The quadrupole moment Θ_xx of trans-diphosphene from energy bounds alone

trans-Diphosphene, HPPH, is a chain H–P–P–H with dihedral angle τ (0° is cis), with its middle bond along z, lying in the yz plane when planar. It has P–H = 1.44 Å, P–P = 2.04 Å, ∠HPP = 94° and τ = 180°. Ĥ is the Coulomb Hamiltonian of 10 electrons (22 more are frozen) in 9 orbitals: 5bu² 6bu² 6ag² 7ag² 2au² of Hartree–Fock (RHF) in cc-pVDZ, and the span of their 4 most occupied MP2 natural virtuals. Its rounded integrals define a finite-basis problem, not the continuum one. Energies are in mEh, with totals counted from E(RHF) = −682.612 Eh. The Fock levels are 5bu −715 (68% on P), 6bu −489 (82% on P), 6ag −477 (59% on P), 7ag −366 (92% on P), 2au −352 (100% on P), 2bg 57 (100% on P), 7bu 267 (91% on P), 8ag 327 (64% on P) and 8bu 405. Percentages are uncertified weights of orbitals on sets of like atoms and, below, of vectors in excitations i → a of the RHF determinant (only the largest are listed).

ψ is the lowest of 1402 ¹Ag states (in C₂h), and A is the quadrupole moment Θ_xx, ½Σq(3x² − r²) over all charges q, about the centre of nuclear charge (in ea₀²). Operators are projected on these states. Enclose ⟨A⟩ in ψ from the concavity of the lowest energy of Ĥ + λA, using a sharp floor under the second level and these trial states, found anew at each λ in fixed orbitals: Ritz vectors in the Hartree–Fock determinant's Krylov spaces. Bounds are rounded outwards. Widths are taken from the printed bounds; other table entries, intermediate steps and diagnostics use unrounded values.

As exceptions, the worked example's bounds on ⟨A⟩, its δ, each λ* and ratios quoted in the text come from the printed numbers. The Ritz bound U is rounded up, and Temple's L down.

Shell by shell, RHF gives −27.960 (nuclei and frozen electrons) + 2×3.776 (5bu) + 2×3.428 (6bu) + 2×3.920 (6ag) + 2×4.381 (7ag) − 2×1.495 (2au) ≈ 0.06. A's spectrum lies between A₋ = −19.1 and A₊ = 18.5. With ψ as a trial state, the lowest ¹Ag level of Ĥ + λ(A − 0.1) obeys E₀(λ) ≤ E₀(0) + λ(⟨A⟩ − 0.1). So ⟨A⟩ is enclosed by a Ritz bound U ≥ E₀(0) and Temple's L = E − σ²/(β − E) ≤ E₀(±λ), where E and σ are a trial state's mean energy and spread. β is the second level (at λ = 0, 86% 7ag² → 2bg²) rounded down, and is proved by an untimed Cholesky factorization after lifting the lowest state. λ is in mEh per ea₀².

Krylov 4 (4 functions) has U = −73.66. At λ = 10, L = −77.700 − 39.580²/(176 + 77.700) ≈ −83.88, so ⟨A⟩ ≥ 0.1 + (−83.88 + 73.66)/10 ≈ −1.0. At λ = −10, L = −74.500 − 45.991²/(262 + 74.500) ≈ −80.79, so ⟨A⟩ ≤ 0.1 + (−73.66 + 80.79)/10 ≈ 0.9.
λ | E | σ | β | L | ⟨A⟩
−50 | −125.02 | 81.9 | 92 | −155.91 | ≤ 1.8
−20 | −80.15 | 52.6 | 228 | −89.14 | ≤ 0.9
−10 | −74.50 | 46.0 | 262 | −80.79 | ≤ 0.9
−5 | −73.48 | 43.5 | 276 | −78.89 | ≤ 1.2
−2 | −73.45 | 42.2 | 267 | −78.69 | ≤ 2.7
0 | −73.67 | 41.6 | 253 | −78.96 | –
2 | −74.08 | 41.0 | 238 | −79.47 | ≥ −2.9
5 | −75.07 | 40.3 | 215 | −80.67 | ≥ −1.4
10 | −77.70 | 39.6 | 176 | −83.88 | ≥ −1.0
20 | −86.62 | 40.0 | 93 | −95.53 | ≥ −1.0
50 | −142.64 | 52.6 | −140 | −1192.89 | ≥ −22.3

Summed over excited states, the uncertified curvature −E₀″(0) is χ = 2×1.16²/454 (55% 7ag 2au → 2bg 7bu) + 2×1.18²/494 (47% 6bu → 7bu) + 2×1.77²/789 (21% 5bu → 8bu) + 2×2.06²/812 (38% 5bu → 8bu) + … ≈ 0.0515. If the uncertainty δ = U − L(0) = 5.30 and χ stayed constant, ±λ would give a width of 2δ/λ + χλ, which is least, 1.5, at λ* = √(10.60/0.0515) ≈ 14. Of the actual 1.9, rounding aside, about 52% comes from the errors of L, 30% from curvature and the rest from the error of U. Upper bounds E cannot replace L: doing so at λ = ±1 would claim [−0.084, −0.035], and miss the true −0.024.

For each trial space, trying round λ in a range set by λ*, the excitation gap and A's spread, and with the width in units of 0.0838, the distance from RHF's 0.0600 to the uncertified true −0.0238:
trial | dimension | ms each | δ | λ* | best λ tried | lower | upper | width
RHF | 1 | <0.1 | 300 | 110 | 10, −20 | A₋ | 19 | 450
Krylov 2 | 2 | 3 | 42 | 40 | ±20 | −5.1 | 3.1 | 98
Krylov 4 | 4 | 4 | 5.3 | 14 | ±10 | −1.0 | 0.9 | 23
Krylov 6 | 6 | 6 | 0.84 | 5.7 | ±5 | −0.33 | 0.29 | 7.4
Krylov 8 | 8 | 8 | 0.069 | 1.6 | ±2 | −0.12 | 0.07 | 2.3
Krylov 12 | 12 | 11 | 0.00055 | 0.15 | ±0.2 | −0.032 | −0.015 | 0.20

From Krylov 4 to Krylov 12, δ shrinks 9600-fold and the width 110-fold. The RHF value, 0.06003, is first excluded by Krylov 12, and that proves that correlation in this space lowers ⟨A⟩ by 0.075 to 0.093 ea₀². ⟨A⟩ is negative, as Krylov 12 is the first to prove; RHF has it wrong. Of the uncertified shift, −0.084, changes of occupation (chiefly 6ag −0.024, 7ag −0.031, 2au −0.090, 2bg +0.099 and 7bu +0.039) supply 0.109. The other −0.193 is off-diagonal, A_pq times the density matrix, with its largest terms from 6bu–7bu (2×1.74×(−0.0373) ≈ −0.13), 5bu–8bu (2×2.19×(−0.0217) ≈ −0.095) and 7ag–8ag (2×0.901×0.0309 ≈ 0.056).

Varying P–P, with new orbitals but λ kept near its best value above, Krylov 12 gives:
P–P | RHF value | β − U | δ | λ | lower | upper
1.80 Å | 0.784 | 381 | 0.00034 | ±0.2 | 0.689 | 0.700
2.04 Å | 0.06 | 328 | 0.00055 | ±0.2 | −0.032 | −0.015
2.40 Å | −0.853 | 232 | 0.011 | ±0.5 | −0.861 | −0.779
2.80 Å | −1.526 | 148 | 0.21 | ±1 | −1.47 | −0.93
3.30 Å | −1.94 | 105 | 2.0 | ±1 | −3.3 | 0.9

So ⟨A⟩ falls at each step up to 2.80 Å, and it has opposite signs at 1.80 Å and 2.04 Å.